Ising network of five spins with a mode that stretches two bonds

With Pauli matrices X, Y, Z, and no cut-off on the quanta, whose energy is the unit,
H = h + a†a + gV(a + a†), g = 0.8,
h = 0.5(X₁ + X₂ + X₃ + X₄ + X₅) + Z₁Z₂ + Z₂Z₃ + Z₂Z₄ + Z₂Z₅ + Z₃Z₄ + Z₃Z₅ + Z₄Z₅,
V = Z₂Z₅ + Z₃Z₄.
Enclose the lowest energy E.

Bounds are rounded outwards (lower ones down, upper ones up). Gaps come from the printed numbers.

h has the lowest level −3.992. With |A|² = A†A, dropping |a + gV|² leaves h − 0.64V² ≥ −6.170, where
V² = 2 + 2Z₂Z₃Z₄Z₅.
The bound ignores the commutators
C = [h, V] = −i(Y₂Z₅ + Z₂Y₅ + Y₃Z₄ + Z₃Y₄),
D = [V, C] = −2(X₂ + X₃ + X₄ + X₅),
C†C = 4 + 2(X₂X₅ + X₃X₄) + 2(Y₂Y₃Z₄Z₅ + Y₂Z₃Y₄Z₅ + Z₂Y₃Z₄Y₅ + Z₂Z₃Y₄Y₅).

Eigenstates have ⟨[H, Va]⟩ = ⟨(C − V)a − gV²⟩ = 0. Adding cg times this and its adjoint turns the square into |a + g(1 − c)V − gcC|², and leaves h − g²[(1 + c²)V² − c(1 − c)D + c²C†C]. Its lowest level, a lower bound on E for any c, is at least −6.073 at c = 0.05, −6.019 at 0.1, −6.012 at 0.15, −6.092 at 0.2 and −6.275 at 0.25 (near the best of eleven values tried, 20 ms in all). For c = 0.15 the operator is
h − 0.6544V² + 0.0816D − 0.0144C†C = −1.3664 + 0.5X₁ + 0.3368(X₂ + X₃ + X₄ + X₅) + Z₁Z₂ + Z₂Z₃ + Z₂Z₄ + Z₂Z₅ + Z₃Z₄ + Z₃Z₅ + Z₄Z₅ − 0.0288(X₂X₅ + X₃X₄) − 0.0288(Y₂Y₃Z₄Z₅ + Y₂Z₃Y₄Z₅ + Z₂Y₃Z₄Y₅ + Z₂Z₃Y₄Y₅) − 1.3088Z₂Z₃Z₄Z₅.

The adiabatic bound works with the coordinate q = (a + a†)/2 instead. The zero-point energy of an oscillator of frequency κ gives a†a ≥ (1 − κ²)q² − (1 − κ)/2, and what is left can be minimized at each q. The lowest level of h + 1.6qV is concave in q, so it lies above its chords, and its slope is at most 3.2 in size. At q = −2, −1.75, …, 2 it is at least −9.634, −8.846, −8.06, −7.279, −6.503, −5.738, −4.992, −4.301, −3.992, −4.485, −5.162, −5.886, −6.633, −7.393, −8.162, −8.938, −9.718. With κ = 0.1 the worst piece is −3.506 − 3.104q + 0.99q² − 0.45, at q ≈ 1.568, so E ≥ −6.390. A finer and wider grid gives −6.389 at κ = 0.1, and a coherent state at q = 1.5625 gives E ≤ −5.913.

Ritz gives −4.797 with 1 quantum, −5.274 with 2, −5.744 with 4 and −5.9214 with 8. From below, E ≥ x if every 32×32 pivot Fₙ = h + n − x − (n + 1)g²VFₙ₊₁⁻¹V is positive, where a completed square shows Fₙ ≥ n/2 for large n. With that and Ritz at 27 quanta, E is in [−5.9257833, −5.9257832] (0.1 s). Relative to the shift from h's level (≈ 1.93) the gaps are 13% (square), 4.5% (commutator) and 24% (adiabatic).

uncertified means | h | V² | D | C†C
lowest level at c = 0 | −3.84 | 3.64 | 3.71 | 2.93
at c = 0.15 | −3.64 | 3.83 | 2.49 | 4.57
Ritz state, with ⟨a†a⟩ ≈ 2.4 | −3.53 | 3.85 | 1.99 | 6.97

As g varies, with the lower bounds on the left:
g | square | commutator (c) | adiabatic (κ) | E | coherent state
0.2 | −4.116 | −4.093 (0.2) | −4.213 (0.75) | [−4.065, −4.064] | −4.011
0.4 | −4.499 | −4.419 (0.2) | −4.646 (0.4) | [−4.329, −4.328] | −4.256
0.6 | −5.173 | −5.038 (0.15) | −5.351 (0.2) | [−4.925, −4.924] | −4.897
0.8 | −6.170 | −6.012 (0.15) | −6.389 (0.1) | [−5.926, −5.925] | −5.913
1.2 | −9.185 | −9.064 (0.05) | −9.493 (0.05) | [−9.008, −9.007] | −9.003
1.6 | −13.556 | −13.465 (0.05) | −13.935 (0) | [−13.436, −13.435] | −13.430